Sharing out the kinetic energy in H₇⁶⁺ as a piece of the simple cubic lattice

Nuclei 1–7, each of charge 1, are fixed at (0,0,0), (0,0,1), (0,1,1), (1,1,1), (2,0,0), (2,0,1) and (2,1,1), in units of 1.5. An electron in ℝ³, at distances r₁, …, r₇ from them, has H = −½Δ − 1/r₁ − … − 1/r₇ in atomic units. How well do fragments of fewer than 7 nuclei bound its ground energy E from below?

Bounds are rounded outwards (lower ones down, upper ones up). Gaps, and the percentages of them closed, come from the printed bounds.

The point group Cs makes the sites within {1,5}, {2,6} and {3,7} equivalent. The distances are
site | to 1 | to 2 | to 3 | to 4 | to 5 | to 6 | to 7
1 | 0 | 1.5 | 2.12 | 2.60 | 3 | 3.35 | 3.67
2 | 1.5 | 0 | 1.5 | 2.12 | 3.35 | 3 | 3.35
3 | 2.12 | 1.5 | 0 | 1.5 | 3.67 | 3.35 | 3
4 | 2.60 | 2.12 | 1.5 | 0 | 2.60 | 2.12 | 1.5

If H is an average of Hamiltonians with charges on fewer sites, E is at least the average of their ground energies, since H's ground state is a trial state for each of these fragments. If each fragment's weight is shared among its images under Cs, it's enough to match the total charges 2 on {1,5}, 2 on {2,6}, 2 on {3,7} and 1 on {4}. Single atoms do best with charge 7 each and the weights 2/7, 2/7, 2/7 and 1/7, which gives E ≥ −24.5. For more sites, a search with linear programs picks weights, and charges in steps of 0.5. Beyond pairs it skips some sets of sites, favouring the most spread out. Pairs are certified in spheroidal coordinates, larger fragments by Birman–Schwinger.

With nearest-neighbour pairs:
−½Δ − 4/r₁ − 3/r₂ (sites 1.5 apart) ≥ −10.03, weight 1/2
−½Δ − 3/r₂ − 4/r₃ (sites 1.5 apart) ≥ −10.03, weight 1/6
−½Δ − 4/r₃ − 3/r₄ (sites 1.5 apart) ≥ −10.03, weight 1/3
The charges add up: (1/2)(4) = 2 on {1,5}; (1/2)(3) + (1/6)(3) = 2 on {2,6}; (1/6)(4) + (1/3)(4) = 2 on {3,7}; (1/3)(3) = 1 on {4}. So E ≥ −(1/2)(10.03) − (1/6)(10.03) − (1/3)(10.03) ≥ −10.03.

With all pairs:
−½Δ − 3.5/r₁ − 3.5/r₄ (sites 2.60 apart) ≥ −7.49, weight 2/7
−½Δ − 3.5/r₁ − 3.5/r₆ (sites 3.35 apart) ≥ −7.18, weight 1/7
−½Δ − 3.5/r₁ − 3.5/r₇ (sites 3.67 apart) ≥ −7.08, weight 1/7
−½Δ − 3.5/r₂ − 3.5/r₇ (sites 3.35 apart) ≥ −7.18, weight 3/7
The charges add up: (2/7)(3.5) + (1/7)(3.5) + (1/7)(3.5) = 2 on {1,5}; (1/7)(3.5) + (3/7)(3.5) = 2 on {2,6}; (1/7)(3.5) + (3/7)(3.5) = 2 on {3,7}; (2/7)(3.5) = 1 on {4}. So E ≥ −(2/7)(7.49) − (1/7)(7.18) − (1/7)(7.08) − (3/7)(7.18) ≥ −7.26.

With triples:
−½Δ − 2/r₁ − 2/r₃ − 2/r₆ (sites 2.12, 3.35, 3.35 apart) ≥ −3.73, weight 1/3
−½Δ − 2.5/r₁ − 2.5/r₃ − 2.5/r₇ (sites 2.12, 3.67, 3 apart) ≥ −5.26, weight 4/15
−½Δ − 2.5/r₁ − 2.5/r₄ − 2.5/r₅ (sites 2.60, 3, 2.60 apart) ≥ −5.13, weight 2/15
−½Δ − 2.5/r₂ − 2.5/r₄ − 2.5/r₆ (sites 2.12, 3, 2.12 apart) ≥ −5.59, weight 4/15
The charges add up: (1/3)(2) + (4/15)(2.5) + (2/15)(5) = 2 on {1,5}; (1/3)(2) + (4/15)(5) = 2 on {2,6}; (1/3)(2) + (4/15)(5) = 2 on {3,7}; (2/15)(2.5) + (4/15)(2.5) = 1 on {4}. So E ≥ −(1/3)(3.73) − (4/15)(5.26) − (2/15)(5.13) − (4/15)(5.59) ≥ −4.83.

With quadruples:
−½Δ − 1.5/r₁ − 1.5/r₂ − 1.5/r₆ − 1.5/r₇ (sites 1.5, 3.35, 3.67, 3, 3.35, 1.5 apart) ≥ −3.35, weight 1/9
−½Δ − 2/r₁ − 1.5/r₃ − 1.5/r₄ − 2/r₆ (sites 2.12, 2.60, 3.35, 1.5, 3.35, 2.12 apart) ≥ −4.17, weight 2/3
−½Δ − 2/r₁ − 2/r₃ − 2/r₅ − 2/r₇ (sites 2.12, 3, 3.67, 3.67, 3, 2.12 apart) ≥ −4.41, weight 1/8
−½Δ − 1.5/r₂ − 1.5/r₃ − 1.5/r₆ − 1.5/r₇ (sites 1.5, 3, 3.35, 3.35, 3, 1.5 apart) ≥ −3.40, weight 1/18
−½Δ − 2/r₂ − 2/r₃ − 2/r₆ − 2/r₇ ≥ −4.99, weight 1/24
The charges add up: (1/9)(1.5) + (2/3)(2) + (1/8)(4) = 2 on {1,5}; (1/9)(3) + (2/3)(2) + (1/18)(3) + (1/24)(4) = 2 on {2,6}; (1/9)(1.5) + (2/3)(1.5) + (1/8)(4) + (1/18)(3) + (1/24)(4) = 2 on {3,7}; (2/3)(1.5) = 1 on {4}. So E ≥ −(1/9)(3.35) − (2/3)(4.17) − (1/8)(4.41) − (1/18)(3.40) − (1/24)(4.99) ≥ −4.11.

All 7 nuclei together, with 9 Sturmian shells each, give −3.697 ≤ E ≤ −3.682 in 1.5 s. Gaps are measured from −3.682.
fragments | site sets tried | lower | gap/(−E) | previous gap closed | added time
atoms | 4 | −24.5 | 565% | – | –
nearest-neighbour pairs | 3 | −10.03 | 172% | 70% | 0.3 s
all pairs | 12 | −7.26 | 97% | 44% | 0.4 s
triples | 12 | −4.83 | 31% | 68% | 13 s
quadruples | 9 | −4.11 | 12% | 63% | 23 s

By weight, the chosen pairs are 3.18 apart, against 2.50 over all 21 pairs. Searching again without one pair and its equivalents takes −7.26 to −7.33 for {1,4}, −7.30 for {2,7}, −7.29 for {1,7} and −7.26 for {1,6}. The pair bound lets each fragment choose its own state, with these uncertified moments:
state | ⟨−½Δ⟩ | ⟨1/r⟩ at 1,5 | ⟨1/r⟩ at 2,6 | ⟨1/r⟩ at 3,7 | ⟨1/r⟩ at 4
{1,4}, charges 3.5, 3.5 | 6.05 | 1.93 | – | – | 1.93
{1,6}, charges 3.5, 3.5 | 6.11 | 1.90 | 1.90 | – | –
{1,7}, charges 3.5, 3.5 | 6.12 | 1.89 | – | 1.89 | –
{2,7}, charges 3.5, 3.5 | 6.11 | – | 1.90 | 1.90 | –
all 7 | 0.73 | 0.476 | 0.606 | 0.659 | 0.943
On average they pay 6.09 of kinetic energy for 13.4 of attraction, where the real state pays 0.73 for 4.4.

The nuclei repel by at least 9.392, so the −7.26 from all pairs, unlike the atoms' bound, puts this geometry above −0.5, the energy of hydrogen and 6 distant bare nuclei.